A Delsarte–Yudin test of the harmonic frame {0, 1, 4, 6, 8} modulo 14 as a ground state of 1/r on ℂP⁴

N = 14 pure states of a system with 5 levels act as classical particles. Unit vectors x and y have the distance r = √(1 − |⟨x,y⟩|²). The energy E sums 1/r over all 91 pairs, and E₀ is its minimum. The candidate is the states with amplitudes ω^(ja)/√5, where ω = exp(2πi/14), a runs over 0, 1, 4, 6, 8, and j = 0, …, 13.

Bounds are rounded outwards (lower ones down, upper ones up). Unlike other decimals, differences from a bound (also as percentages) use its printed value.

Among the a, the differences 1, 2, …, 7 modulo 14 occur 1, 2, 1, 2, 1, 2, 2 times. So |Σ ω^(ja)|² = 2, 4, 2, 4, 2, 4, 9 for j = 1, …, 7, and dividing by 25 gives the squared overlaps.

With t = |⟨x,y⟩|², a pair has f(t) = 1/(1 − t)^(1/2). The zonal polynomials of ℂP⁴ are P₁ = (5t − 1)/4, P₂ = (21t² − 12t + 1)/10, P₃ = (84t³ − 84t² + 21t − 1)/20, P₄ = (330t⁴ − 480t³ + 216t² − 32t + 1)/35, P₅ = (1287t⁵ − 2475t⁴ + 1650t³ − 450t² + 45t − 1)/56, … Decimals are calculated from unrounded values, and then rounded.
t | partners n | f | P₁ | P₂ | P₃ | P₄ | P₅
2/25 | 6 | 1.042572 | −3/20 | 109/6250 | 2897/312500 | −0.011710 | 0.0083507
4/25 | 6 | 1.091089 | −1/20 | −239/6250 | 8651/312500 | −3797/390625 | −0.00086900
9/25 | 1 | 1.25 | 1/5 | −187/3125 | −1591/78125 | 48551/2734375 | 0.0013197
So E/N = ½ Σ n f = 7.02598. The candidate's structure factors S_k = 1 + Σ n P_k are S₁ = 0, S₂ = 2548/3125, S₃ = 93856/78125, S₄ = 347334/390625, S₅ = 1.0462, so it's a 1-design. Any configuration's S_k are sums of squares, and for h = Σ c_k P_k,
2E/N = 14c₀ − h(1) + Σ n (f − h) + Σ_(k≥1) c_k S_k.
A bound needs h ≤ f and c₁, c₂, … ≥ 0.

Interpolating f at its own 2/25, 2/25, 4/25, 4/25, 9/25, 9/25 gives Newton coefficients 1.042572, 0.5666153, 0.4981501, 0.4904281, 0.6475701, 0.8904091, and h = 1.141604 + 0.7408152 P₁ + 0.5856347 P₂ + 0.3834872 P₃ + 0.1709646 P₄ + 0.03874352 P₅. It proves E₀/N ≥ 6.4606, and misses the candidate by (c₂S₂ + c₃S₃ + c₄S₄ + c₅S₅)/2 ≈ 0.565.

With S₁ = 0 the 13 partners have the mean t = 9/65, so Jensen's inequality suggests a tangent there. At t = 9/65, f = 1.077365 and f′ = 0.6252562, so the tangent is h = 1.115842 + 0.500205 P₁. The slack f − h = (t − 9/65)² f⁽²⁾(ξ)/2 is nonnegative, like every derivative of f. Hence E₀/N ≥ (14c₀ − h(1))/2 ≈ (14 × 1.115842 − 1.616047)/2, and
7.0028 ≤ E₀/N ≤ 7.0260.

These bounds differ by 0.0232, which is 5.8% of the 0.403 saved over random positions. Of the slack, 22.9% comes from t = 2/25, 3.3% from t = 4/25 and 73.8% from t = 9/25. The candidate is not a ground state: numerical descent reaches a verified E/N ≤ 7.0034, which is below the candidate's E/N by 0.0226, or 97% of the gap. So 7.0028 ≤ E₀/N ≤ 7.0034.